BC¹⁰⁺ at a bond length of 0.2: a moment bootstrap for the energy, and which identities to add

An electron moves around two fixed nuclei on the z axis: A, of charge 6, at z = −0.1, and B, of charge 5, at z = 0.1. Its distances are a from A and b from B. E is the ground-state energy. In atomic units, without the constant Coulomb energy between A and B,
  H = −∇²/2 + V, with V = −6/a − 5/b.
A large variational calculation gives E ≈ −42.6789 (computed), and the continuum starts at 0. The task is to prove a lower bound without a basis set.

Use the prolate spheroidal coordinates λ = 5(a + b) and μ = 5(a − b), and let p = λ² − μ², so that λ ≥ 1, −1 ≤ μ ≤ 1 and V = 10μ/p − 110λ/p. The lowest state is unique and has no nodes, so it is a function of λ and μ. With Δ = ∇²,
  |∇λ|² = 100(λ² − 1)/p, |∇μ|² = 100(1 − μ²)/p, ∇λ·∇μ = 0, Δλ = 200λ/p, Δμ = −200μ/p.

Let ψ be the lowest state, ⟨X⟩ the mean of X with weight |ψ|², and g = ∇ ln ψ. For any function f, ⟨f(H − E)⟩ = 0, which after integrating by parts reads
  ⟨f|g|²/2 + f(V − E) − Δf/4⟩ = 0.
For any vector field Y, integrating by parts gives
  ⟨Y·g + div Y/2⟩ = 0,
where div(h∇v) = ∇h·∇v + hΔv. Here Y and ∇f must stay bounded near the charges, have no jumps, and grow at most like a power, so that no boundary term is left. The bootstrap keeps a few of these identities, forgets that they come from a wave function, and allows any probability distribution of the configuration and of g that satisfies them. The bound is the lowest energy of any allowed distribution. An identity that this distribution already satisfies can't improve it alone. One that it violates may not either, if other distributions tie with it. To prove a bound, add the identities with multipliers, so that f and Y become sums. Completing the square in g gives
  ⟨f(V − E) − Δf/4 + div Y/2 − |Y|²/(2f)⟩ ≤ 0, provided that f ≥ 0.
So if the function in these brackets is nowhere negative with E₀ in place of E, then (E − E₀)⟨f⟩ ≥ 0, and E ≥ E₀. “Proved” means that this was verified rigorously for all configurations by Bernstein subdivision. Proved bounds are rounded down, and the gaps and their percentages come from the bounds and E as printed. Limits are for ε → 0⁺, and a vanishing probability can still add to a mean that is large there. The distributions are rounded, so they meet even the kept identities only to within about 3% of their terms.

Each round scans a list of 28 simple identities for single additions, taking each f with its matching Y. It also looks for groups, by adding all the identities up to some degree and, if they gain, dropping the least useful in turn. It sets aside additions that gain too little, are numerically doubtful, or would bring more than 6 new identities or 17 in all. Of the rest it keeps the one with the largest estimate of ln(old gap/new gap)/(n + 1), even if another has a better bound. Here n is the number of identities added, and the gap is to the computed E. Any other additions shown are picked afterwards, and only if their bounds are worse and don't nearly tie. The tests on the distributions also come afterwards, and play no part in the choice.

Start with (1) and (2):
  (1) f = 1: ⟨|g|²⟩/2 + 10⟨μ/p⟩ − 110⟨λ/p⟩ − E = 0.
  (2) Y = ∇λ: ⟨∇λ·g⟩ + 100⟨λ/p⟩ = 0.
With f = 1 and Y = 1.2∇λ, E ≥ −72 is proved, which leaves a gap of 29 to the computed E.
The allowed distribution with the lowest energy is about this one (computed), which no wave function has:
  probability 1 at λ = 1/ε + 1, μ = 0 (far away, in the midplane), with g = −1.2∇λ
  probability 2.4ε at λ = 1, μ = ε − 1 (at A), with g = −1.2∇λ

Round 1. Some of the candidate identities, tested on this distribution with E = −72:
  (3) Y = μ∇μ: ⟨μ∇μ·g⟩ + 50⟨1/p⟩ − 150⟨μ²/p⟩ = 0.
    Here the left side is 0 + 60 − 180 ≈ −120.
  (4) Y = ∇μ: ⟨∇μ·g⟩ − 100⟨μ/p⟩ = 0.
    Here the left side is 0 + 120 ≈ 120.
  (5) f = λ: ⟨λ|g|²⟩/2 − 50⟨λ/p⟩ − 110⟨λ²/p⟩ + 10⟨λμ/p⟩ − E⟨λ⟩ = 0.
    Here the left side tends to +∞.
  (6) Y = λ∇λ: ⟨λ∇λ·g⟩ + 150⟨λ²/p⟩ − 50⟨1/p⟩ = 0.
    Here the left side tends to −∞.
  (7) f = μ: ⟨μ|g|²⟩/2 + 50⟨μ/p⟩ − 110⟨λμ/p⟩ + 10⟨μ²/p⟩ − E⟨μ⟩ = 0.
    Here the left side is 0 − 60 + 132 + 12 + 0 ≈ 84.
  (8) Y = μ∇λ: ⟨μ∇λ·g⟩ + 100⟨λμ/p⟩ = 0.
    Here the left side is 0 − 120 ≈ −120.
Adding identities to those kept so far would give (computed):
  (3): E ≥ −46.1
  (4): E ≥ −60.5
  (5) and (6): E ≥ −68.6
  (7) and (8): E ≥ −62.6
Keep (3). With f = 1 and Y = 0.9∇λ − 0.37μ∇μ, E ≥ −46.2 is proved, which leaves a gap of 3.5.
The allowed distribution with the lowest energy is about this one (computed), which no wave function has:
  probability 1 at λ = 1.7, μ = −0.63 (0.11 from A), with g = −0.9∇λ − 0.23∇μ

Round 2. Some of the candidate identities, tested on this distribution with E = −46.2:
  (9) Y = λ∇μ: ⟨λ∇μ·g⟩ − 100⟨λμ/p⟩ = 0.
    Here the left side is −9.5 + 43.0 ≈ 33.5.
  (4) as above.
    Here the left side is −5.6 + 25.3 ≈ 19.7.
  (5) as above.
    Here the left side is 53 − 34 − 128 − 4 + 79 ≈ −34.
  (6) as above.
    Here the left side is −116 + 174 − 20 ≈ 38.
  (10) Y = μ²∇μ: ⟨μ²∇μ·g⟩ + 100⟨μ/p⟩ − 200⟨μ³/p⟩ = 0.
    Here the left side is −2.2 − 25.3 + 20.1 ≈ −7.4.
Adding identities to those kept so far would give (computed):
  (9): E ≥ −44.1
  (4): E ≥ −44.0
  (5) and (6): E ≥ −46.0
  (10): E ≥ −45.6
Keep (4). With f = 1 and Y = 0.86∇λ + (0.12 − 0.297μ)∇μ, E ≥ −43.99 is proved, which leaves a gap of 1.3.
The allowed distribution with the lowest energy is about this one (computed), which no wave function has:
  probability 0.79 at λ = 1.74, μ = −0.49 (0.13 from A), with g = −0.86∇λ − 0.266∇μ
  probability 0.21 at λ = 1.74, μ = 0.9 (0.084 from B), with g = −0.86∇λ + 0.15∇μ

Round 3. Some of the candidate identities, tested on this distribution with E = −43.99:
  (9) as above.
    Here the left side is −9.50 + 9.33 ≈ −0.17.
  (6) as above.
    Here the left side is −115 + 172 − 19 ≈ 38.
  (10) as above.
    Here the left side is −1.16 − 5.36 − 7.14 ≈ −13.66.
  (11) f = λ²: ⟨λ²|g|²⟩/2 + 50⟨1/p⟩ − 150⟨λ²/p⟩ − 110⟨λ³/p⟩ + 10⟨λ²μ/p⟩ − E⟨λ²⟩ = 0.
    Here the left side is 88 + 19 − 172 − 219 − 2 + 133 ≈ −153.
  (8) as above.
    Here the left side is 9.35 − 9.33 ≈ 0.02.
  (7) as above.
    Here the left side is −4.4 − 2.7 + 10.3 + 1.4 − 8.7 ≈ −4.1.
  (12) f = μ²: ⟨μ²|g|²⟩/2 − 50⟨1/p⟩ + 150⟨μ²/p⟩ − 110⟨λμ²/p⟩ + 10⟨μ³/p⟩ − E⟨μ²⟩ = 0.
    Here the left side is 11.1 − 18.9 + 21.7 − 27.7 + 0.4 + 15.8 ≈ 2.4.
  (13) Y = μ²∇λ: ⟨μ²∇λ·g⟩ + 100⟨λμ²/p⟩ = 0.
    Here the left side is −25.2 + 25.2 ≈ 0.0.
Adding identities to those kept so far would give (computed):
  (9): no gain (meaning under about 1% of what is left to gain)
  (6), (10) and (11): E ≥ −42.99
  (8): no gain
  (7) and (8): E ≥ −43.86
  (12) and (13): E ≥ −43.85
Keep (6), (10) and (11). Leaving one of them out would give, for example (computed):
  (10) and (11) alone: E ≥ −43.84
  (6) and (11) alone: E ≥ −43.13
With f = 1 + 0.007λ² and Y = (0.7946 + 0.052λ)∇λ + (0.117 − 0.294μ − 0.017μ²)∇μ, E ≥ −43 is proved, which leaves a gap of 0.32.

Round 4. Some of the candidate identities:
  (14) f = λμ: ⟨λμ|g|²⟩/2 + 10⟨λμ²/p⟩ − 110⟨λ²μ/p⟩ − E⟨λμ⟩ = 0.
  (15) Y = λμ∇λ: ⟨λμ∇λ·g⟩ + 150⟨λ²μ/p⟩ − 50⟨μ/p⟩ = 0.
Adding identities to those kept so far would give (computed):
  (14) and (15): E ≥ −42.97
  (12) and (13): E ≥ −42.84
  (7) and (8): E ≥ −42.97
Keep (12) and (13). Leaving one of them out would give, for example (computed):
  (13) alone: E ≥ −42.96
  (12) alone: E ≥ −42.94
With f = 1 + 0.007λ² + 0.058μ² and Y = (0.792 + 0.0533λ + 0.045μ²)∇λ + (0.1176 − 0.2404μ − 0.011μ²)∇μ, E ≥ −42.841 is proved, which leaves a gap of 0.16.

Round 5. Some of the candidate identities:
  (16) Y = λ²∇λ: ⟨λ²∇λ·g⟩ + 200⟨λ³/p⟩ − 100⟨λ/p⟩ = 0.
  (17) f = λ³: ⟨λ³|g|²⟩/2 + 150⟨λ/p⟩ − 300⟨λ³/p⟩ − 110⟨λ⁴/p⟩ + 10⟨λ³μ/p⟩ − E⟨λ³⟩ = 0.
  (18) Y = λ³∇λ: ⟨λ³∇λ·g⟩ + 250⟨λ⁴/p⟩ − 150⟨λ²/p⟩ = 0.
  (19) Y = λ²∇μ: ⟨λ²∇μ·g⟩ − 100⟨λ²μ/p⟩ = 0.
Adding identities to those kept so far would give (computed):
  (5): E ≥ −42.829
  (5), (16), (17) and (18): E ≥ −42.782
  (19): E ≥ −42.827
  (7) and (8): E ≥ −42.828
Keep (5), (16), (17) and (18). Leaving one of them out would give, for example (computed):
  (5), (16) and (17) alone: E ≥ −42.824
  (5), (17) and (18) alone: E ≥ −42.829
With f = 1 + 0.23λ − 0.1068λ² + 0.061μ² + 0.01514λ³ and Y = (0.8791 + 0.1638λ − 0.084λ² + 0.054μ² + 0.014λ³)∇λ + (0.1334 − 0.2743μ − 0.012μ²)∇μ, E ≥ −42.786 is proved, which leaves a gap of 0.11.
One more round was tried, but did not end in a better proved bound.

With 13 identities, the gap is 0.37% of the first one, and 0.25% of the binding energy.